TM gap above band 4 of a rectangular photonic crystal of round rods, with plane group p2mg

Light in the plane of an infinite crystal obeys −∇²E = (2πν)² εE, for the field perpendicular to the plane, where ν is 1 over the vacuum wavelength. The cell is spanned by perpendicular vectors of lengths 1 and 0.8. With centres in fractional coordinates, ε = 12 in discs of radius 0.09 centred at (0, 1/2) and (1/2, 1/2); ε = 12 in discs of radius 0.06 centred at (1/4, 0.95) and (3/4, 0.05); and ε = 1 elsewhere. Bound max ν₄(k) and min ν₅(k) over the Brillouin zone.

Bounds, including that on |k|, are rounded outwards (lower ones down, upper ones up). So are the percentages that bound gap/midgap, which come from the printed bounds on ν.

Wave vectors are listed in the reciprocal basis, so exp(2πi G·r) is periodic for integers G = (h, j), and |G|² = h² + 1.5625j². The discs fill f = 2×π×0.09²/0.8 ≈ 0.06362 and 2×π×0.06²/0.8 ≈ 0.02827 of the cell. So ε has mean 2.011 and Fourier coefficients 11 × Σ f F S, where F = 2J₁(x)/x at x = 2π|G| × radius, and S is the mean of exp(−2πi G·r) over the centres. These are the first few, with each entry calculated from unrounded values:

G | G² | x | F | S | coefficient
(1, 0) | 1 | 0.57, 0.38 | 0.961, 0.982 | 0, 0 | 0
(0, 1) | 1.5625 | 0.71, 0.47 | 0.939, 0.972 | −1, 0.951 | −0.369
(1, 1) | 2.5625 | 0.91, 0.60 | 0.901, 0.955 | 0, 0.309 | 0.092
(2, 0) | 4 | 1.13, 0.75 | 0.848, 0.931 | 1, −1 | 0.304
(2, 1) | 5.5625 | 1.33, 0.89 | 0.794, 0.904 | −1, −0.951 | −0.823
(0, 2) | 6.25 | 1.41, 0.94 | 0.770, 0.893 | 1, 0.809 | 0.764
(1, 2) | 7.25 | 1.52, 1.02 | 0.737, 0.877 | 0, 0.588 | 0.160

Write [g] for a function's matrix in the kept plane waves. Ritz's method, with [ε], gives upper bounds. By Cauchy–Schwarz, multiplication by a positive g is at least the operator that is [1/g]⁻¹ on those waves and 0 on the rest. Apply that to g = c − ε, with a constant c > 12. The omitted waves then decouple and see ε = c. So replacing [ε] by c − [1/g]⁻¹ gives lower bounds, so long as each omitted wave has |k + G|² ≥ cν².

Symmetry and time reversal leave 1/4 of the zone, a quadrilateral with corners Γ = (0, 0), X = (1/2, 0), Y = (0, 1/2) and S = (1/2, 1/2). There |k| ≤ 0.801, so c = (least omitted |G| − 0.801)²/1.16², rounded down, serves up to ν = 1.16. Where a coarse search puts the edges:

waves | next G² | c | ν₄ at Y | ν₅ at Y | time
15 | 6.25 | 2.14 | ≤ 0.781, no lower bound | ≤ 1.056, no lower bound | 4 ms
47 | 18.0625 | 8.84 | ≤ 0.728, no lower bound | ≤ 1.016, no lower bound | 6 ms
133 | 55.0625 | 32.5 | [0.690, 0.710] | [0.963, 0.985] | 42 ms
353 | 140.5625 | 90.8 | [0.7037, 0.7078] | [0.9772, 0.9812] | 0.4 s

With 353 waves, the symmetry points and corners have:

k | vacuum ν² | ν₄ | ν₅
Γ | 0, 1 (×2), 25/16 (×2) | [0.669, 0.674] | [1.019, 1.024]
X | 1/4 (×2), 29/16 (×4) | [0.676, 0.680] | [1.079, 1.085]
Y | 0.39 (×2), 1.39 (×4) | [0.703, 0.708] | [0.977, 0.982]
S | 0.64 (×4), 2.64 (×4) | [0.577, 0.581] | [1.049, 1.054]

The quadratic form is convex in k. So on a triangle, the top Ritz value in the centre's four lowest states is greatest at a corner, and bounds ν₄ from above. Five triangles give ν₄ ≤ 0.7432:

corners | its ν there
Γ, Y, (1/4, 1/4) | 0.7259, 0.7425, 0.6987
Γ, X, (1/4, 1/4) | 0.7155, 0.7095, 0.6914
(1/4, 1/4), Y, (1/4, 1/2) | 0.6893, 0.7342, 0.6769
(1/4, 1/4), (1/4, 1/2), S | 0.7076, 0.6734, 0.5964
(1/4, 1/4), X, S | 0.6905, 0.7432, 0.6255

For ν₅, take the lower-bound form, replace it by its tangent in k at the centre, and add a large penalty, of rank four, on its own four lowest states there. The least eigenvalue is then at most ν₅², and concave in k, so it's least at a corner. Five triangles give ν₅ ≥ 0.9377:

corners | its ν there
Γ, (0, 1/4), (1/4, 1/4) | 0.9968, 0.9946, 1.0022
Γ, X, S | 0.9574, 1.0507, 0.9377
(0, 1/4), Y, (1/4, 1/4) | 0.9934, 0.9526, 1.0047
(1/4, 1/4), Y, (1/4, 1/2) | 1.0016, 0.9559, 0.9918
(1/4, 1/4), (1/4, 1/2), S | 0.9990, 0.9938, 1.0331

Now bisect the worst cell repeatedly, each half keeping its parent's bound if that is better.

triangles | max ν₄ ≤ | min ν₅ ≥ | gap/midgap ≥ | time
2 + 2 | 0.7572 | 0.9301 | 20.4% | 0.1 s
5 + 5 | 0.7432 | 0.9377 | 23.1% | 0.4 s
20 + 20 | 0.7086 | 0.9770 | 31.8% | 1.9 s
80 + 80 | 0.7078 | 0.9772 | 31.9% | 8.1 s

So 0.7078 < ν < 0.9772 has no TM mode. Conversely ν₄ ≥ 0.7037 at Y and ν₅ ≤ 0.9812 there too, which encloses both edges and limits the ratio to 33.0%. Before rounding, the cutoff's uncertainty in those two levels makes up nearly all of the enclosures' combined width. Those two Ritz states hold 78% and 48% of their electric energy where ε = 12.

TE modes fill this gap: band 2 runs from below 0.463 at X to above 0.87 at Γ and band 3 runs from below 0.741 at S to above 1.111 at X.

With 147 waves and other sizes:

radius | max ν₄ | min ν₅
0.075, 0.045 | [0.785, 0.831] | [1.048, 1.077]
0.085, 0.055 | [0.714, 0.745] | [0.986, 1.017]
0.095, 0.065 | [0.653, 0.677] | [0.919, 0.950]
0.105, 0.075 | [0.602, 0.624] | [0.853, 0.884]

Raising ε anywhere lowers every frequency, so 0.831 < ν < 0.853 stays free of TM modes even if each radius errs independently by up to 0.015.